Freezing one spin at a time: a lower bound for a C₁₂H₁₀ hydrocarbon with one pentagon and one heptagon in the Hubbard model

The molecule is C₁₂H₁₀, with the SMILES C=C1C=CC(=C)C2=CC=CC2=C1. Its 12 carbons, numbered in that order, have one π orbital each, and the 13 bonds are 1–2–3–4–5–6, 7–8–9–10–11–12, 2–12, 5–7 and 7–11. The Hamiltonian is H = −t Σ hᵢⱼ + U Σ nᵢ↑nᵢ↓, where hᵢⱼ = Σσ (c†ᵢσ cⱼσ + h.c.) hops along a bond. Here t = 1 and U = 4, so energies are in units of t.

We bound E₀, the lowest energy of this finite lattice model with 12 π electrons, from below using only 12×12 matrices.

Bounds are rounded outwards (lower ones down, upper ones up), unless marked “about”. Gaps and percentages come from the printed numbers.

The Hückel levels are −2.375, −1.796, −1.618, −0.939, −0.618, −0.355, 0.143, 0.618, 1.116, 1.618, 2.030 and 2.176, so 12 free electrons close a shell below a gap of 0.498. Minimizing the one-body part and the interaction separately gives about −15.40. From above, the best determinant found, which breaks spin symmetry with |n↑ − n↓| up to 0.89, gives −5.670 and a Lanczos vector of spin 0 over 853,776 determinants gives E₀ ≤ −7.030, a correlation energy of 1.360.

Every multiplet has a state with six electrons of each spin. Write H = H↑ + H↓, where H↑ has the up spins' one-body terms and half of the interaction. The down electrons don't move in H↑ (a Falicov–Kimball model), so its minimum is found by freezing them on six atoms, raising those by 2, and filling the lowest six levels. H↓ has the same minimum. There are 924 patterns, and all were bounded in interval arithmetic in 0.07 s. These are the lowest eight and the highest two. A bond is cut if just one of its ends holds a frozen electron.

frozen on | equivalent patterns | bonds cut | moving electrons there | energy ≥
{1, 3, 5, 8, 10, 12} | 1 | 12 | 1.09 | −4.0946
{2, 4, 6, 7, 9, 11} | 1 | 12 | 1.05 | −4.0302
{1, 3, 5, 7, 9, 12} | 1 | 11 | 1.15 | −3.9887
{1, 3, 5, 7, 10, 12} | 1 | 11 | 1.15 | −3.9595
{2, 4, 6, 7, 9, 12} | 1 | 11 | 1.14 | −3.9462
{1, 3, 5, 9, 11, 12} | 1 | 11 | 1.15 | −3.9377
{1, 3, 5, 8, 11, 12} | 1 | 11 | 1.16 | −3.9202
{1, 4, 6, 7, 9, 12} | 1 | 11 | 1.12 | −3.9192
{5, 6, 7, 8, 9, 10} | 1 | 3 | 1.64 | −2.8120
{7, 8, 9, 10, 11, 12} | 1 | 2 | 1.67 | −2.7711

With {1, 3, 5, 8, 10, 12} frozen, the filled levels are −1.770, −1.089, −0.852, −0.505, −0.109 and 0.230, and the next is 2.026. No pattern cuts more than its 12 bonds. Before rounding, the filled levels add up to the table's first energy, so E₀ ≥ 2×(−4.0946) = −8.1892. That closes 86% of the distance from −15.40 to the upper bound and leaves 85% of the correlation energy.

Nothing yet makes the frozen and the moving electrons share one density, as the two spins do at Sᶻ = 0 in any multiplet. Adding Σ wᵢ(nᵢ↑ − nᵢ↓) to H↑ and subtracting it from H↓ leaves H unchanged, and keeps the halves mirror images. A moving electron now pays wᵢ and a frozen one −wᵢ. The table gives densities per spin and atom for the pattern above, each rounded on its own, and tuned values of w, with w₁ = 0.

atom | frozen | moving | trial state | w
1 | 1 | 0.10 | 0.50 | 0
2 | 0 | 0.77 | 0.50 | −0.02
3 | 1 | 0.17 | 0.50 | −0.07
4 | 0 | 0.83 | 0.50 | −0.04
5 | 1 | 0.23 | 0.50 | −0.05
6 | 0 | 0.90 | 0.50 | −0.05
7 | 0 | 0.80 | 0.51 | 0.11
8 | 1 | 0.22 | 0.51 | 0.21
9 | 0 | 0.82 | 0.50 | 0.22
10 | 1 | 0.21 | 0.51 | 0.21
11 | 0 | 0.79 | 0.49 | 0.06
12 | 1 | 0.17 | 0.49 | −0.06

lowest patterns now | bonds cut | filled levels' sum ≥ | Σw over the pattern | energy ≥
{1, 3, 5, 8, 10, 12} | 12 | −3.8195 | 0.24 | −4.0595
{2, 4, 6, 7, 9, 10} | 11 | −3.6290 | 0.43 | −4.0590
{2, 4, 5, 8, 10, 11} | 11 | −3.6865 | 0.37 | −4.0565
{2, 4, 6, 7, 9, 11} | 12 | −3.7755 | 0.28 | −4.0555
{2, 4, 6, 7, 8, 10} | 11 | −3.6325 | 0.42 | −4.0525
{2, 4, 6, 8, 10, 11} | 11 | −3.6822 | 0.37 | −4.0522

So E₀ ≥ 2×(−4.0595) = −8.1190, and the gap shrinks by 6%, to 80% of the correlation energy. For other U and electron numbers N the same steps give:

U | N | a lowest pattern at w = 0 | bonds cut | E₀ ≥ | with tuned w | E₀ ≤ (determinant)
−4 | 12 | {2, 4, 6, 7, 9, 11} | 12 | −32.190 | −32.113 | −29.705
0.5 | 12 | {1, 2, 3, 5, 7, 12} | 6 | −14.071 | −13.990 | −13.886
2 | 12 | {1, 3, 5, 8, 10, 12} | 12 | −10.949 | −10.814 | −9.489
8 | 12 | {1, 3, 5, 8, 10, 12} | 12 | −5.200 | −5.194 | −2.960
16 | 12 | {1, 3, 5, 8, 10, 12} | 12 | −2.875 | −2.874 | −1.372
4 | 10 | {1, 3, 4, 6, 12} | 6 | −10.818 | −9.887 | −7.541
4 | 14 | {2, 3, 4, 5, 7, 9, 11} | 8 | −2.717 | −1.972 | 0.291